When does a Dirac level dive? Critical couplings of the softened and screened field (2 + r)/(2(r + 0.04)(1 + r)) in two dimensions

In the continuum in two dimensions (ħ = c = 1, unit mass), the radial Dirac equations are G′ + κG/r = (1 + E − V)F and F′ − κF/r = (1 − E + V)G. Here V = −ζf, with f = (2 + r)/(2(r + 0.04)(1 + r)). For κ = −1/2, 1/2 and −3/2, bound the ζ at which the lowest level reaches the lower continuum, E = −1. Errors are relative to that ζ.

Bounds are rounded outwards (lower ones down, upper ones up). Errors come from the printed numbers.

At E = −1, eliminating F leaves the form ∫[(G′ + κG/r)²/(ζf) + (2 − ζf)G²] dr, which is positive until the level dives. Completing the square with any y(r) gives ζ ≥ inf L, where L = (2 + y′ − 2κy/r)/((1 + y²)f). Setting the form to zero for a trial G, with averages in G², gives ζ ≤ (1 + √(1 + PK))/P, with P = ⟨f⟩ and K = ⟨(G′/G + κ/r)²/f⟩. From a simple start, and with coefficients from convex optimization, each step adds the term that does best and can be rounded and proved in interval arithmetic, with near ties going to the shorter formula. A few of the others, picked by rank, are compared with it, using unrounded and uncertified optima. The tables give L at a few radii, the lower bound's error, and the time to round and prove it. Errors are measured from the middle of a validated node count's interval.

Take κ = −1/2.
1. With y = 0.8, L = (2 + 0.8/r)/(1.64f) ≥ 0.89, tightest at r ≈ 0.11.
2. Adding ln(1 + 10r) removes 91% of the error. That gain would be 95% as large with r/(0.2 + r) and 35% with r e^(−20r). With y = 0.17 + 0.744 ln(1 + 10r), y′ + y/r = 0.17/r + 0.744(ln(1 + 10r)/r + 10/(1 + 10r)) and L ≥ 1.234, tightest at r ≈ 0.043 and 0.37.
3. Adding e^(−50r) removes 61% of the error. That gain would be 94% as large with r e^(−20r) and 37% with r/(0.005 + r). With y = 0.14 + 0.745 ln(1 + 10r) − 0.139e^(−50r), y′ + y/r = 0.14/r + 0.745(ln(1 + 10r)/r + 10/(1 + 10r)) + 0.139(50 − 1/r)e^(−50r) and L ≥ 1.255, tightest at r ≈ 0.054 and 0.36.
4. Adding r e^(−2r) removes 73% of the error. That gain would be 82% as large with r/(0.25 + r²) and under 1% with √r. With y = 0.13 + 0.91 ln(1 + 10r) − 0.1285e^(−50r) − 1.186r e^(−2r), y′ + y/r = 0.13/r + 0.91 ln(1 + 10r)/r + 9.1/(1 + 10r) + 0.1285(50 − 1/r)e^(−50r) + 2.372(r − 1)e^(−2r) and L ≥ 1.2646, tightest at r ≈ 0.062 and 0.35.
A node count gives 1.26815 < ζ < 1.26816.
step | L(0.009) | L(0.048) | L(0.14) | L(0.39) | L(1) | error | time
1 | 2.73 | 1.03 | 0.90 | 1.24 | 2.37 | 30% | 10 ms
2 | 1.626 | 1.236 | 1.256 | 1.235 | 1.333 | 2.7% | 40 ms
3 | 1.268 | 1.256 | 1.269 | 1.256 | 1.355 | 1.0% | 90 ms
4 | 1.2720 | 1.2661 | 1.2702 | 1.2649 | 1.2660 | 0.28% | 0.2 s
G = √r e^(−4.6r) has P ≈ 5.16672 and K = ⟨4.6²/f⟩ ≈ 6.14667, so ζ ≤ 1.302 (2.7%).

Take κ = 1/2.
1. With y = −0.8, L = (2 + 0.8/r)/(1.64f) ≥ 0.89, tightest at r ≈ 0.11.
2. Adding 1/√r removes 85% of the error. That gain would be 91% as large with ln(1 + 100r). With y = 0.8 − 0.52/√r, y′ − y/r = −0.8/r + 0.78/r^(3/2) and L ≥ 1.52, tightest at r ≈ 0.032 and 0.28.
3. Adding r e^(−5r) removes 67% of the error. That gain would be 94% as large with r/(0.04 + r²). With y = 1.2 − 0.564/√r − 3.3r e^(−5r), y′ − y/r = −1.2/r + 0.846/r^(3/2) + 16.5r e^(−5r) and L ≥ 1.592, tightest at r ≈ 0.028 and 0.16.
A node count gives 1.62796 < ζ < 1.62797.
step | L(0.008) | L(0.039) | L(0.12) | L(0.33) | L(1) | error | time
1 | 3.00 | 1.11 | 0.89 | 1.14 | 2.37 | 45% | 9 ms
2 | 1.83 | 1.53 | 1.60 | 1.54 | 2.55 | 6.6% | 40 ms
3 | 1.824 | 1.601 | 1.604 | 1.635 | 1.770 | 2.2% | 0.1 s
G = r^(3/2) e^(−7.7r) has P ≈ 3.70395 and K = ⟨(2/r − 7.7)²/f⟩ ≈ 8.02194, so ζ ≤ 1.77 (8.7%). G = r² e^(−11r^(1/3)) has P ≈ 3.34711 and K = ⟨(2.5/r − 11/(3r^(2/3)))²/f⟩ ≈ 5.68287, so ζ ≤ 1.6356 (0.47%).

Take κ = −3/2.
1. With y = 0.9, L = (2 + 2.7/r)/(1.81f) ≥ 2.23, tightest at r ≈ 0.18.
2. Adding ln(1 + 10r) removes 96% of the error. That gain would be 96% as large with r/(0.5 + r). With y = 0.19 + 0.654 ln(1 + 10r), y′ + 3y/r = 0.57/r + 1.962 ln(1 + 10r)/r + 6.54/(1 + 10r) and L ≥ 2.546, tightest at r ≈ 0.080 and 0.35.
3. Adding r/(0.25 + r²) removes 58% of the error. That gain would be 77% as large with r e^(−2r). With y = 0.169 + 0.76 ln(1 + 10r) − 0.1334r/(0.25 + r²), y′ + 3y/r = 0.507/r + 2.28 ln(1 + 10r)/r + 7.6/(1 + 10r) − 2.1344(1 + 2r²)/(1 + 4r²)² and L ≥ 2.5545, tightest at r ≈ 0.082, 0.26 and 0.74.
A node count gives 2.56057 < ζ < 2.56058.
step | L(0.03) | L(0.092) | L(0.19) | L(0.4) | L(1) | error | time
1 | 3.61 | 2.39 | 2.24 | 2.48 | 3.60 | 13% | 9 ms
2 | 2.713 | 2.547 | 2.555 | 2.548 | 2.667 | 0.57% | 40 ms
3 | 2.689 | 2.5549 | 2.5560 | 2.5568 | 2.5616 | 0.24% | 0.1 s
G = r^(3/2) e^(−8.5r) has P ≈ 4.03306 and K = ⟨8.5²/f⟩ ≈ 22.3200, so ζ ≤ 2.614 (2.1%). G = r^(5/2) e^(−14r^(1/3)) has P ≈ 3.72105 and K = ⟨(1/r − 14/(3r^(2/3)))²/f⟩ ≈ 19.3269, so ζ ≤ 2.5636 (0.12%).

The local and trial bounds alone prove that κ = −1/2 dives before κ = 1/2, and prove that κ = 1/2 dives before κ = −3/2.